Beyond T2 with three-electron density matrices: trans-1,2-disilylethylene (H₃SiCHCHSiH₃), (6e, 6o)

The model geometry is C2h, with these bond lengths in Å: Si1–C1, Si2–C2 1.88; C1–C2 1.33; C1–H1, C2–H5 1.09; Si1–H2, Si1–H4, Si2–H7, Si2–H8 1.47; Si1–H3, Si2–H6 1.46. Angles: C2–C1–Si1 126°, H1–C1–Si1 117°, H3–Si1–C1 110°, H2–Si1–C1 109°. Dihedrals: H2–Si1–C1–C2 120°, Si2–C2–C1–Si1 180°, C2–C1–Si1–H3 0°, H5–C2–C1–Si1 0°, H1–C1–Si1–H3 180°. H is the Coulomb Hamiltonian of 6 electrons in the 6 natural orbitals of a ¹Ag CASSCF/cc-pVDZ solution, with 21 inner orbitals (9 ag, 2 bg, 2 au, 8 bu) kept full. This finite model is defined by its integrals in double precision, and its lower bounds say nothing about the continuum.

Orbitals (C2h labels; main atomic weights):
1 (bu): σ(Si–C); C 2p 46%, Si 3p 25%
2 (ag): σ(Si–C); C 2p 39%, Si 3p 33%
3 (au): π(C1–C2); C 2p 96%
4 (bg): π*(C1–C2); C 2p 98%
5 (ag): σ*(Si–C); Si 3p 33%, C 2p 26%, Si 3s 17%
6 (bu): σ*(Si–C); Si 3p 38%, Si 3s 19%, C 2p 16%, non-valence 13%

The determinant Φ with occupations |222000⟩ lies at −658.2254 hartree. E is H's lowest singlet eigenvalue, in millihartree (mEh) from there, and −E will be called the correlation energy. How much of the gap that the two-electron conditions leave do the four three-electron conditions close, and which of them matter?

Energy bounds are rounded outwards (lower ones down, upper ones up). The gaps and percentages that follow come from the printed numbers.

⟨H⟩ is linear in the one- and two-electron density matrices (the moments), so its minimum under conditions that every state obeys is a lower bound, here certified in interval arithmetic. The minimizing moments are called the optimum. With annihilators a, occupations n = a†a and their total N, ⟨B†B⟩ ≥ 0 for any linear combination B of monomials aa (D), a†a† (Q) or a†a (G). For aaa (T1) or a†aa (T2), the three-electron terms cancel in ⟨B†B + BB†⟩ ≥ 0. The moments are spin-invariant, and obey the sum rules ⟨X(N − 6)⟩ = ⟨XS_z⟩ = 0 for X = 1 or a†a.

Full CI (52 ¹Ag functions) gives a state Ψ with the leading weights |222000⟩ 0.945, |220200⟩ 0.033, |112011⟩ 0.0071, |121110⟩ 0.0037, |211101⟩ 0.0027, |202020⟩ 0.0024. Ψ proves E ≤ −60.2966 and is numerically exact, so a lower bound's gap to that is its own slack. With two-electron moments alone:
conditions | E ≥ | gap | gap over −E | seconds
DQG | −64.49 | 4.1934 | 7.0% | 0.07
DQG+T1 | −60.937 | 0.6404 | 1.1% | 0.1
DQG+T1+T2 | −60.3941 | 0.0975 | 0.16% | 0.4

T1 and T2 each ask only that a sum of two squares be positive. With three-electron moments as further unknowns, each square can be held positive alone: ⟨B†B⟩ ≥ 0 for B of type aaa (D3) and a†a†a† (Q3), which add up to T1, and a†aa (E3) and a†a†a (F3), which add up to T2. The sum rules, now also with X = a†a†aa, tie the 20 electron triples to the 15 pairs. The unknowns grow from 117 to 827, and the new conditions are matrices of these sizes, by spatial symmetry.
operators | ag | bg | au | bu
D3, Q3, spin 1/2 | 18 | 17 | 17 | 18
D3, Q3, spin 3/2 | 4 | 6 | 6 | 4
E3, F3, spin 1/2 | 56 | 52 | 52 | 56
E3, F3, spin 3/2 | 22 | 23 | 23 | 22

Each line below adds some of them to DQG+T1+T2. An eigenvalue is the least value of a condition's mean square over B with coefficients of norm 1, and the last column has those below −10⁻⁵ of the conditions left out, at the optimum found. That optimum is uncertified. Its three-electron moments do not enter ⟨H⟩ and need not be unique, so one violated inequality can sometimes be mended at no cost, even where the whole condition cannot.
added | E ≥ | gap over −E | share of the DQG+T1+T2 gap closed | seconds | eigenvalues
D3 and Q3 | −60.3938 | 0.16% | 0.3% | 1.2 | E3 −0.0011, F3 −0.0011
E3 | −60.3038 | 0.012% | 93% | 1.6 | Q3 −0.00013, F3 −0.00016
F3 | −60.3011 | 0.0075% | 95% | 1.5 | D3 −0.00010, E3 −0.00011
E3 and F3 | −60.2979 | 0.0022% | 99% | 1.8 | –
all four | −60.2979 | 0.0022% | 99% | 2.0 | –

With D3 and Q3, the optimum violates E3, for example on orbitals 2 [σ(Si–C)], 3 [π(C1–C2)], 4 [π*(C1–C2)] and 6 [σ*(Si–C)]. Take B₁ = a†₄↓a₃↑a₂↑ and B₂ = a†₃↓a₆↑a₃↑.
rounded mean of | Ψ | optimum
B₁†B₁ = n₂↑n₃↑(1−n₄↓) = n₂↑n₃↑ − n₂↑n₃↑n₄↓ | 0.95160 | 0.95150
B₂†B₂ = n₃↑(1−n₃↓)n₆↑ | 0.00090 | 0.00085
B₁†B₂ = −n₃↑a†₂↑a†₃↓a₆↑a₄↓ | 0.02905 | 0.02937
In the last column the cross term's size exceeds the Cauchy–Schwarz limit √(0.95150×0.00085) = 0.02844. For B = B₁ − 29B₂, ⟨B†B⟩ = 0.95150 + 841×0.00085 − 58×0.02937 = −0.03711, against 0.02360 in Ψ. T2 lets this pass, because the optimum's ⟨BB†⟩ is about 2.3, which makes up for it. Imposing this 2×2 block alone gains next to nothing.

With F3, the optimum violates E3, for example on orbitals 1, 2 [σ(Si–C)], 4 [π*(C1–C2)] and 5, 6 [σ*(Si–C)]. Take B₁ = a†₄↓a₂↓a₁↑, B₂ = a†₄↓a₂↑a₁↓, B₃ = a†₄↓a₆↑a₅↓ and B₄ = a†₄↓a₆↓a₅↑.
rounded mean of | Ψ | optimum
B₁†B₁ = n₁↑n₂↓(1−n₄↓) = n₁↑n₂↓ − n₁↑n₂↓n₄↓ | 0.949955 | 0.949919
B₂†B₂ = n₁↓n₂↑(1−n₄↓) | 0.949779 | 0.949744
B₃†B₃ = (1−n₄↓)n₅↓n₆↑ | 0.003553 | 0.003504
B₄†B₄ = (1−n₄↓)n₅↑n₆↓ | 0.003553 | 0.003500
B₁†B₂ = (1−n₄↓)a†₁↑a†₂↓a₂↑a₁↓ | −0.003450 | −0.003442
B₁†B₃ = (1−n₄↓)a†₁↑a†₂↓a₆↑a₅↓ | −0.043915 | −0.043830
B₁†B₄ = (1−n₄↓)a†₁↑a†₂↓a₆↓a₅↑ | 0.037782 | 0.037637
B₂†B₃ = (1−n₄↓)a†₁↓a†₂↑a₆↑a₅↓ | 0.037776 | 0.037640
B₂†B₄ = (1−n₄↓)a†₁↓a†₂↑a₆↓a₅↑ | −0.043917 | −0.043843
B₃†B₄ = (1−n₄↓)a†₅↓a†₆↑a₆↓a₅↑ | −0.003450 | −0.003418
For B = B₁ − B₂ + 11B₃ − 12B₄, the last column gives ⟨B†B⟩ = 0.949919 + 0.949744 + 121×0.003504 + 144×0.003500 + 2×0.003442 − 22×0.043830 − 24×0.037637 − 22×0.037640 − 24×0.043843 + 264×0.003418 = −0.010977, against 0.001001 in Ψ. T2 lets this pass, because the optimum's ⟨BB†⟩ is about 9.3, which makes up for it. Imposing this 4×4 block alone gains next to nothing.

The optima can be compared with Ψ. In this selection, n with no arrow counts both spins, and S is an orbital's spin.
rounded mean of | Ψ | all four | DQG+T1+T2 | DQG
n₁, n₂ | 1.981 | 1.981 | 1.981 | 1.979
n₃ | 1.926 | 1.926 | 1.926 | 1.921
n₄ | 0.076 | 0.076 | 0.076 | 0.080
n₅ | 0.019 | 0.019 | 0.020 | 0.022
n₆ | 0.017 | 0.017 | 0.017 | 0.020
a†₄↑a†₄↓a₃↓a₃↑ | −0.180 | −0.180 | −0.180 | −0.186
a†₅↑a†₅↓a₂↓a₂↑ | −0.050 | −0.050 | −0.050 | −0.058
a†₆↑a†₆↓a₂↓a₂↑ | −0.042 | −0.042 | −0.042 | −0.051
S₁·S₂ | −0.005 | −0.005 | −0.005 | −0.002

So −60.2979 ≤ E ≤ −60.2966. The three-electron conditions divide the gap by about 0.0975/0.0013 = 75, for 5.0 times the run time.